Does a sum of classical squares stay positive?

(a) On the line, with [x, p] = i, let H be the Weyl-ordered operator with the symbol h = (x² + p²)² + (1/2)p². Prove or refute the claim H ≥ 0, and enclose E₀, the infimum of ⟨H⟩.
(b) As in (a), with h = (x² + p² − 2)² + (1/2)p².

Bounds are rounded outwards (lower ones down, upper ones up). Gaps and percentages come from the rounded numbers as printed.

(a) Expanded, h = x⁴ + 2x²p² + p⁴ + p²/2. Weyl ordering turns x²p² into px²p − 1/2. So H = p⁴ + 2px²p + (1/2)p² + x⁴ − 1.

H is real, so take ψ real. Products are reduced by parts: ∫fψψ′ = −½∫f′ψ², ∫fψ′ψ″ = −½∫f′ψ′² and ∫fψψ″ = ∫(½f″ψ² − fψ′²).

The squares
  ‖ψ″ − x²ψ + ψ‖² = ⟨p⁴ + 2px²p − 2p² + x⁴ − 2x² − 1⟩
  (5/2)‖ψ′ + (67/75)xψ‖² = ⟨(5/2)p² + (4489/2250)x² − 67/30⟩
  (11/2250)‖xψ‖² = ⟨(11/2250)x²⟩
add up to ⟨H − 67/30⟩, so E₀ ≥ 67/30 > 2.2333.

The state e^(−x²/2) has ⟨p⁴⟩ = 3/4, ⟨px²p⟩ = 3/4, ⟨p²⟩ = 1/2 and ⟨x⁴⟩ = 3/4, so E₀ ≤ 3/4 + 3/2 + 1/4 + 3/4 − 1 = 9/4 = 2.25.

So 2.2333 ≤ E₀ ≤ 2.2500, a gap of 0.74% of |E₀|. Numerically (uncertified) E₀ ≈ 2.24500. On the same scale the lower bound misses it by 0.52%, and the upper by 0.22%. The claim holds here. It can fail: the symbol x²p² gives px²p − 1/2, whose infimum is −1/4.

(b) Expanded, h = x⁴ + 2x²p² + p⁴ − 4x² − 7p²/2 + 4. So H = p⁴ + 2px²p − (7/2)p² + x⁴ − 4x² + 3.

The squares
  ‖ψ″ − x²ψ + (81/40)ψ‖² = ⟨p⁴ + 2px²p − (81/20)p² + x⁴ − (81/20)x² + 3361/1600⟩
  (11/20)‖ψ′ + (1/4)xψ‖² = ⟨(11/20)p² + (11/320)x² − 11/80⟩
  (1/64)‖xψ‖² = ⟨(1/64)x²⟩
add up to ⟨H − 1659/1600⟩, so E₀ ≥ 1659/1600 > 1.0368.

Mixing xψ′ into the squares does better:
  ‖ψ″ + x²ψ + 2xψ′ + (7/8)ψ‖² = ⟨p⁴ + 2px²p − (15/4)p² + x⁴ − (17/4)x² + 65/64⟩
  (1/4)‖ψ′ + xψ‖² = ⟨(1/4)p² + (1/4)x² − 1/4⟩
These add up to ⟨H − 143/64⟩, so E₀ ≥ 143/64 > 2.2343.

The state e^(−5x²/12) has ⟨p⁴⟩ = 25/48, ⟨px²p⟩ = 3/4, ⟨p²⟩ = 5/12, ⟨x⁴⟩ = 27/25 and ⟨x²⟩ = 3/5, so E₀ ≤ 25/48 + 3/2 − 35/24 + 27/25 − 12/5 + 3 = 897/400 = 2.2425.

So 2.2343 ≤ E₀ ≤ 2.2425, a gap of 0.37% of |E₀|. Numerically (uncertified) E₀ ≈ 2.23611. On the same scale the lower bounds 1.0368 and 2.2343 miss it by 54% and 0.081%, and the upper by 0.29%. The claim holds here.